Bounding H² instead of H: an Ising–XXZ model on a triangle

Each site has a spin ½ with Pauli matrices X, Y, Z, and a string is a product of these. Enclose the lowest eigenvalue E₀ of
  (a) H = Z₁Z₂ + 2Z₁Z₃ + 2Z₂Z₃ + X₁X₂ + Y₁Y₂
  (b) H = 4Z₁Z₂ + 4Z₁Z₃ + 4Z₂Z₃ + X₁X₂ + Y₁Y₂
  (c) H = −Z₁Z₂ − Z₁Z₃ − Z₂Z₃ + 3X₂X₃ + 3Y₂Y₃

Bounds are rounded outwards (lower ones down, upper ones up).

(a) A sum Σ aP of mutually anticommuting strings squares to Σ a², so it is at least −√(Σ a²). Splitting the terms into such groups,
  X₁X₂ + 2Z₁Z₃ ≥ −√(1 + 4) = −√5
  Y₁Y₂ + 2Z₂Z₃ ≥ −√(1 + 4) = −√5
  Z₁Z₂ ≥ −1
and E₀ ≥ −1 − 2√5 ≥ −5.4722.

In H², only commuting pairs leave cross terms:
  2(Z₁Z₂)(2Z₁Z₃) = 4Z₂Z₃
  2(Z₁Z₂)(2Z₂Z₃) = 4Z₁Z₃
  2(Z₁Z₂)(X₁X₂) = −2Y₁Y₂
  2(Z₁Z₂)(Y₁Y₂) = −2X₁X₂
  2(2Z₁Z₃)(2Z₂Z₃) = 8Z₁Z₂
  2(X₁X₂)(Y₁Y₂) = −2Z₁Z₂
So H² = 11 + 4Z₂Z₃ + 4Z₁Z₃ − 2Y₁Y₂ − 2X₁X₂ + 6Z₁Z₂. Shifting H cancels Z₁Z₂: (H − 3)² = 20 − 8Z₂Z₃ − 8Z₁Z₃ − 8Y₁Y₂ − 8X₁X₂.

Grouping again,
  −8X₁X₂ − 8Z₁Z₃ ≤ √(64 + 64) = 8√2
  −8Y₁Y₂ − 8Z₂Z₃ ≤ √(64 + 64) = 8√2
Thus (H − 3)² ≤ 20 + 16√2 and E₀ ≥ −3.529.

Squaring once more helps. B = (H − 3)² − 20 has B² = 256,
so B ≤ 16 and E₀ ≥ −3.

For an upper bound, take the uniform mixture with Z₁Z₃ = Z₂Z₃ = −1. Only products of the fixed strings have nonzero means, so ⟨Z₁Z₂⟩ = 1, ⟨X₁X₂⟩ = ⟨Y₁Y₂⟩ = 0. This gives ⟨H⟩ = 1 + 2·(−1) + 2·(−1) = −3. The bounds meet, so E₀ = −3.

(b) Grouping the terms,
  X₁X₂ + 4Z₁Z₃ ≥ −√(1 + 16) = −√17
  Y₁Y₂ + 4Z₂Z₃ ≥ −√(1 + 16) = −√17
  4Z₁Z₂ ≥ −4
and E₀ ≥ −4 − 2√17 ≥ −12.2463.

The cross terms are
  2(4Z₁Z₂)(4Z₁Z₃) = 32Z₂Z₃
  2(4Z₁Z₂)(4Z₂Z₃) = 32Z₁Z₃
  2(4Z₁Z₂)(X₁X₂) = −8Y₁Y₂
  2(4Z₁Z₂)(Y₁Y₂) = −8X₁X₂
  2(4Z₁Z₃)(4Z₂Z₃) = 32Z₁Z₂
  2(X₁X₂)(Y₁Y₂) = −2Z₁Z₂
So H² = 50 + 32Z₂Z₃ + 32Z₁Z₃ − 8Y₁Y₂ − 8X₁X₂ + 30Z₁Z₂. Shifting H cancels Z₂Z₃ and Z₁Z₃: (H − 4)² = 66 − 16Y₁Y₂ − 16X₁X₂ − 2Z₁Z₂.

Grouping again,
  −16X₁X₂ − 2Z₁Z₂ − 16Y₁Y₂ ≤ 34 (term by term)
Thus (H − 4)² ≤ 100 and E₀ ≥ −6.

For an upper bound, take the state (unnormalized, with Z = 1 on ↑):
  |↑↓↓⟩ − |↓↑↓⟩ on sites 1, 2 and 3, with ⟨X₁X₂⟩ = ⟨Y₁Y₂⟩ = ⟨Z₁Z₂⟩ = −1, ⟨Z₁Z₃⟩ = ⟨Z₂Z₃⟩ = 0
This gives ⟨H⟩ = 4·(−1) − 1 − 1 = −6. The bounds meet, so E₀ = −6.

(c) Grouping the terms,
  −Z₁Z₂ + 3X₂X₃ ≥ −√(1 + 9) = −√10
  −Z₁Z₃ + 3Y₂Y₃ ≥ −√(1 + 9) = −√10
  −Z₂Z₃ ≥ −1
and E₀ ≥ −1 − 2√10 ≥ −7.3246.

The cross terms are
  2(−Z₁Z₂)(−Z₁Z₃) = 2Z₂Z₃
  2(−Z₁Z₂)(−Z₂Z₃) = 2Z₁Z₃
  2(−Z₁Z₃)(−Z₂Z₃) = 2Z₁Z₂
  2(−Z₂Z₃)(3X₂X₃) = 6Y₂Y₃
  2(−Z₂Z₃)(3Y₂Y₃) = 6X₂X₃
  2(3X₂X₃)(3Y₂Y₃) = −18Z₂Z₃
So H² = 21 − 16Z₂Z₃ + 2Z₁Z₃ + 2Z₁Z₂ + 6Y₂Y₃ + 6X₂X₃. Shifting H cancels Z₂Z₃: (H − 8)² = 85 + 18Z₁Z₃ + 18Z₁Z₂ − 42Y₂Y₃ − 42X₂X₃.

Grouping again,
  18Z₁Z₂ − 42X₂X₃ ≤ √(324 + 1764) = 6√58
  18Z₁Z₃ − 42Y₂Y₃ ≤ √(324 + 1764) = 6√58
Thus (H − 8)² ≤ 85 + 12√58 and E₀ ≥ −5.2812.

Squaring once more helps. B = (H − 8)² − 85 has B² = 4176 − 2880Z₂Z₃, where
  −2880Z₂Z₃ ≤ 2880
so B ≤ 84 and E₀ ≥ −5.

For an upper bound, take the uniform mixture with X₂X₃ = Y₂Y₃ = −1. Then ⟨Z₁Z₂⟩ = ⟨Z₁Z₃⟩ = 0, ⟨Z₂Z₃⟩ = −1. This gives ⟨H⟩ = 1 + 3·(−1) + 3·(−1) = −5. The bounds meet, so E₀ = −5.